Weighted clusters for the spin-1/2 XXZ model in a field on the triangle-decorated Union Jack lattice, J = (1, 1, 1, 1, 1), Δ = 2, h = 2

Spins 1/2 sit on the infinite Union Jack lattice with an extra site joined to both ends of every bond. Its 2D cell has eight sites (A, B, C1, C2, D1 to D4), and A(1,0) is A shifted by (1,0) cells. Each cell's 18 bonds form five symmetry classes:
class 1, J₁ = 1: A–A(1,0), A–A(0,1) (original bonds, making a connected net)
class 2, J₂ = 1: A–C1, A–C1(−1,0), A–C2, A–C2(0,1) (making a connected net)
class 3, J₃ = 1: A–B, A–B(−1,0), A–B(0,1), A–B(−1,1) (original bonds, making a connected net)
class 4, J₄ = 1: A–D1, A–D2, A–D3, A–D4(−1,0) (making four-arm stars)
class 5, J₅ = 1: B–D1, B–D2(0,−1), B–D3(1,−1), B–D4 (making four-arm stars)
H = Σ J (SˣᵢSˣⱼ + SʸᵢSʸⱼ + Δ SᶻᵢSᶻⱼ) − h Σ Sᶻᵢ counts each bond once, with Δ = 2, h = 2 and ħ = 1. Bound the ground-state energy per site, e.

Bounds are rounded outwards (lower ones down, upper ones up), and the levels in the term-by-term sum down. Gaps and percentages come from the printed numbers.

Let t₁, t₂, t₃, t₄, t₅ be the means of ⟨SˣSˣ + SʸSʸ⟩ over each class, z₁, z₂, z₃, z₄, z₅ those of ⟨SᶻSᶻ⟩ over each class and m(A), m(B), m(C), m(D) those of ⟨Sᶻ⟩ over each letter's sites. Then e = 0.25 t₁ + 0.5 t₂ + 0.5 t₃ + 0.5 t₄ + 0.5 t₅ + 0.5 z₁ + z₂ + z₃ + z₄ + z₅ − 0.25 m(A) − 0.25 m(B) − 0.5 m(C) − m(D). Let each bond take the field 0.125 |J| from an A site, 0.25 |J| from a B site, |J| from a C site and |J| from a D site. One bond splits by its total Sᶻ, with levels −1, 0, 0.375, 0.625 in class 1; −0.5 ± √(0.5² + 0.4375²), −0.0625, 1.0625 in classes 2 and 4; −0.5 ± √(0.5² + 0.0625²), 0.3125, 0.6875 in class 3; −1.125, 0.125, −0.125, 1.125 in class 5. Term by term, e ≥ −(1/4) × 1 − 1.1644 − (1/2) × 1.0039 − (1/2) × 1.125 > −2.4789.

Any state bounds e from above. These repeat a unit along the given cell vectors, perhaps with commuting or disjoint gates on top, so that interval arithmetic can evaluate them on the infinite lattice.
optimized unit | repeated by | e ≤
eight unentangled spins | (1,0) (0,1) | −1.125 + 10⁻⁶
eight spins with 18 commuting gates exp(−iθSᶻSᶻ), one a bond, in local axes | (1,0) (0,1) | −1.1718
one 16-site cluster | (1,0) (0,2) | −1.1575
one 16-site cluster joined by three 4-site gates | (1,1) (1,−1) | −1.1685

For Anderson's cluster bound, spread one cell's total couplings, 2 for t₁, 4 for t₂, 4 for t₃, 4 for t₄, 4 for t₅, 4 for z₁, 8 for z₂, 8 for z₃, 8 for z₄, 8 for z₅, −2 for m(A), −2 for m(B), −4 for m(C) and −8 for m(D), over the matching terms in a cluster, to make an operator W. Averaged over its symmetry copies, ⟨W⟩ = 8e in the ground state, so e ≥ λ/8 for its lowest eigenvalue λ. The weights can be tuned, and other terms added with weights that cancel over equivalent places, since neither changes that average. These are five of 38 clusters tried with tuned weights, each the best trade-off of bound and simplicity in its size range, except III, picked as a weaker contrast:
I, A with seven of its 16 neighbours: A, C1(−1,0), A(−1,0), C1, B(−1,0), B(−1,1), D3, D4(−1,0)
II, a class-2 bond with eight of its 15 neighbours: A, C1, A(1,0), A(−1,0), B, B(0,1), B(−1,0), B(−1,1), D3, D4(−1,0)
III, a class-1 bond with eight of its 27 neighbours: A, A(1,0), B, B(0,1), C1(1,0), C1(−1,0), D1, D2, D4, D3(1,0)
IV, a class-2 bond with ten of its 15 neighbours: A, C1, A(1,0), A(−1,0), B, B(0,1), D1, D2, B(−1,0), B(−1,1), D3, D4(−1,0)
V, a class-2 bond with eleven of its 15 neighbours: A, C1, A(1,0), C1(−1,0), A(−1,0), B, B(0,1), D1, D2, B(−1,0), B(−1,1), D3, D4(−1,0)

The table has certified lower bounds on e, with the number of free weights in brackets. The gap is from a row's best bound to the best trial state's energy, relative to that energy's magnitude, 1.1718.
cluster | sites | bonds by class | equal weights | tuned weights | added pair terms | added three-site terms | gap | seconds
I | 8 | 1+3+4+2+2 | −1.4593 | −1.2211 (8) | none free | −1.2168 (18) | 3.8% | 0.8
II | 10 | 2+2+8+2+2 | −1.7035 | −1.2078 (13) | −1.2073 (21) | −1.2069 (83) | 3.0% | 6
III | 10 | 1+2+4+4+4 | −1.2643 | none free | none free | none free | 7.9% | 0.4
IV | 12 | 2+2+8+4+4 | −1.4363 | −1.1934 (18) | −1.1927 (40) | not run | 1.8% | 4
V | 13 | 2+4+8+4+4 | −1.3980 | −1.1849 (5) | −1.1843 (11) | not run | 1.1% | 4
On V, tuned weights close 94% of the gap from −1.3980 and added pair terms 0.27%. The 8 sites of I beat the 10 of III by 0.0475.

Number the sites of III from 1 to 10. Equal weights put 2 for t₁ on 1–2; 2 for t₂ on 1–6, 2–5; 1 for t₃ on 1–3, 1–4, 2–3, 2–4; 1 for t₄ on 1–7, 1–8, 2–9, 2–10; 1 for t₅ on 3–7, 3–9, 4–8, 4–10; 4 for z₁ on 1–2; 4 for z₂ on 1–6, 2–5; 2 for z₃ on 1–3, 1–4, 2–3, 2–4; 2 for z₄ on 1–7, 1–8, 2–9, 2–10; 2 for z₅ on 3–7, 3–9, 4–8, 4–10; −1 for m(A) on 1, 2; −1 for m(B) on 3, 4; −2 for m(C) on 5, 6; −2 for m(D) on 7, 8, 9, 10. For total Sᶻ = −1, 0, 1, 2, 3, W's lowest levels are −5.3758, −7.6895, −10.1142, −9.9091, −10.0638, and no other sector goes below the least of them. Interval Cholesky factorization proves W ≥ −10.1143, so e ≥ −1.2643.

The best lower bound is the table's entry for V with added pair terms, whose certificate isn't printed. So −1.1843 ≤ e ≤ −1.1718, which is 0.0468 to 0.0593 below the unentangled state's −1.125.
uncertified mean | optimum of cluster V | best trial state | difference × coefficient in e
t₁ | −0.0002 | 0.0085 | 0.0022
t₂ | −0.0813 | −0.0513 | 0.0150
t₃ | −0.0706 | −0.0568 | 0.0069
t₄ | −0.0673 | −0.0663 | 0.0005
t₅ | −0.0012 | 0.0040 | 0.0026
z₁ | 0.1903 | 0.2087 | 0.0092
z₂ | −0.2192 | −0.2284 | −0.0092
z₃ | −0.2175 | −0.2251 | −0.0076
z₄ | −0.2206 | −0.2306 | −0.0100
z₅ | 0.2325 | 0.2406 | 0.0081
m(A) | −0.4375 | −0.4567 | 0.0048
m(B) | 0.4719 | 0.4858 | −0.0035
m(C) | 0.4855 | 0.4942 | −0.0044
m(D) | 0.4930 | 0.4952 | −0.0022
The last column adds up to 0.0124, which differs from cluster V's gap of 0.0125 owing to rounding.

Retuning cluster IV, without added terms, at other values of h gives these bounds, beside some of its uncertified means:
h | e ≥ | m(A) | m(B) | m(C) | m(D)
0.5 | −0.8138 | −0.03 | −0.21 | 0.36 | 0.22
1 | −0.9133 | −0.05 | −0.32 | 0.40 | 0.34
1.5 | −1.0347 | −0.07 | −0.35 | 0.44 | 0.40
2.5 | −1.3788 | −0.44 | 0.48 | 0.48 | 0.49
3 | −1.5648 | −0.44 | 0.49 | 0.48 | 0.49
4 | −1.9381 | −0.44 | 0.48 | 0.48 | 0.49
Used as a trial state at another h, the original ground state has energy e + (−0.125 m(A) − 0.125 m(B) − 0.25 m(C) − 0.5 m(D))(h − 2), which can't be below that row's bound. Since e ≤ −1.1718, h = 4 gives 0.125 m(A) + 0.125 m(B) + 0.25 m(C) + 0.5 m(D) ≤ (−1.9381 + 1.1718)/(−2) ≤ 0.384 and h = 1.5 gives 0.125 m(A) + 0.125 m(B) + 0.25 m(C) + 0.5 m(D) ≥ (−1.0347 + 1.1718)/0.5 ≥ 0.274.